SU(4) electrons at fillings 1/3, 2/3 and 4/3 of the n = 1 Landau level, near a stronger dielectric

Electrons with four degenerate flavours on the infinite plane are confined to the n = 1 Landau level, with ν particles per flux quantum. Lengths are in magnetic lengths ℓ, and energies in e²/ℓ. A half-space with 9 times the host's permittivity begins at distance 0.6, which gives each unit charge an image −0.8. The pair potential is v(r) = 1/r − 0.8/√(r² + 1.44), with transform v̂(k) = 2π(1 − 0.8 exp(−1.2k))/k. The level's form factor is F = 1 − (1/2)x, with x = k². We bound ε, the least interaction energy per particle less the uniform mean field, over all flavour states, in this projected model.

Bounds are rounded outwards: lower ones and their terms down, and upper ones (the trial states' energies) up. Gaps and percentages come from the printed numbers.

The guiding centres Rⱼ have a structure factor s = ⟨|Σⱼ exp(ik·Rⱼ)|²⟩/N ≥ 0, averaged over angles and without the mean density's peak. Write x = k² and [f] = ∫s f exp(−x/2) dx. A particle has on average aₘ = 2ν − 2(−1)ᵐ + [Lₘ] ≥ 0 partners of relative angular momentum m, with Laguerre's Lₘ(x). Swapping a pair's flavours gives −(−1)ᵐ, so the SU(4) generators' structure factor, also nonnegative, has moments [Lₘ]′ = 15/2 − (5/4)aₘ for even m and −15/2 + (3/4)aₘ for odd m. With U = (1 − (1/2)x)² v̂/(4π), ε = ε₀ + [U]/2, where ε₀ = −½∫U exp(−x/2) dx = −0.29149, rounded down. Since s ≥ 0, any W ≤ U has [W] ≤ [U], and any Y ≥ 0 has [Y] ≥ 0. A certificate is a W whose moment the constraints bound from below. Interval arithmetic proves each inequality for all x > 0.

ν = 1/3.
W = 0.095L₀ + 0.093L₂ + 0.011L₃ = 0.199 − 0.219x + 0.126x²/2 − 0.011x³/6 ≤ U

x | 0.5 | 1 | 2.3 | 4 | 8.9 | 15
U | 0.2615 | 0.0949 | 0.0065 | 0.2319 | 1.950 | 5.413
W | 0.1050 | 0.0412 | 0.0063 | 0.2137 | 1.948 | 4.902

So [W] = 0.354 − 0.398ν + 0.095a₀ + 0.093a₂ + 0.011a₃, and ε ≥ −0.29149 + 0.11066 = −0.18083.

ν = 2/3.
W = 0.089L₀ + 0.087L₂ + 0.008L₃ = 0.184 − 0.198x + 0.111x²/2 − 0.008x³/6 ≤ U

x | 0.5 | 1 | 2.1 | 4 | 7 | 12.8
U | 0.2615 | 0.0949 | 0.0007 | 0.2319 | 1.142 | 4.031
W | 0.0987 | 0.0402 | 0.0006 | 0.1947 | 1.060 | 3.947

So [W] = 0.336 − 0.368ν + 0.089a₀ + 0.087a₂ + 0.008a₃, and ε ≥ −0.29149 + 0.04533 = −0.24616.

ν = 4/3. No short certificate was found that gains much.

Upper bounds come from Hartree–Fock states with full flavours and one partly filled. Uniform occupation f of a flavour gives its particles fε₀.

State | ν = 1/3 | ν = 2/3 | ν = 4/3
uniform occupation | −0.0971 | −0.1943 | −0.2429
stripes | −0.1512 (period 4.9) | −0.2213 (period 4.9) | −0.2564 (period 4.9)
triangular Wigner crystal | −0.1554 | −0.2234 (of holes) | −0.2574
triangular crystal of 2-particle bubbles | −0.1536 | −0.2225 (of holes) | −0.2570
triangular crystal of 3-particle bubbles | −0.1351 | −0.2133 (of holes) | −0.2524

Optimized lower bounds follow, first from the pair constraints up to a given m, and last with one group of them left out.

Constraints | ν = 1/3 | ν = 2/3 | ν = 4/3 | Time
s ≥ 0 alone | −0.2915 | −0.2915 | −0.2915 | –
m ≤ 1 | −0.2915 | −0.2915 | −0.2915 | 0.03 s
m ≤ 3 | −0.1806 | −0.2452 | −0.2915 | 0.05 s
m ≤ 5 | −0.1803 | −0.2452 | −0.2915 | 0.07 s
m ≤ 7 | −0.1801 | −0.2451 | −0.2915 | 0.08 s
m ≤ 11 | −0.1798 | −0.2451 | −0.2915 | 0.1 s
m ≤ 15 | −0.1798 | −0.2451 | −0.2915 | 0.2 s
m ≤ 19 | −0.1798 | −0.2451 | −0.2915 | 0.3 s
m ≤ 18 without aₘ ≥ 0 | −0.2915 | −0.2915 | −0.2915 | –
m ≤ 19 without the flavour channel | −0.1798 | −0.2451 | −0.2915 | –

With gaps relative to the best trial energy:
At ν = 1/3, −0.1798 ≤ ε ≤ −0.1554 (16%); at maximal polarization, the pair constraints of the one partly filled flavour give ε ≥ −0.1795.
At ν = 2/3, −0.2451 ≤ ε ≤ −0.2234 (9.7%); at maximal polarization, the pair constraints of the one partly filled flavour give ε ≥ −0.2355.
At ν = 4/3, −0.2915 ≤ ε ≤ −0.2574 (13%); at maximal polarization, the pair constraints of the one partly filled flavour give ε ≥ −0.2635.

The first amplitudes at the relaxations' optima are uncertified, and 0 means under 0.0005. They're left out for ν = 4/3.

m | 0 | 1 | 2 | 3 | 4 | 5 | 6 | 7
pseudopotential Vₘ | 0.287 | 0.142 | 0.206 | 0.0997 | 0.0713 | 0.0579 | 0.0499 | 0.0445
ν = 1/3: aₘ with pair constraints | 0 | 0.08 | 0 | 0 | 0 | 5.31 | 0.77 | 0
in the best trial state | 0 | 0.28 | 0 | 1.40 | 0 | 2.08 | 0 | 1.52
ν = 2/3: aₘ with pair constraints | 0 | 2.33 | 0 | 0 | 3.64 | 2.25 | 0 | 0
in the best trial state | 0 | 2.14 | 0 | 2.70 | 0 | 3.04 | 0 | 2.76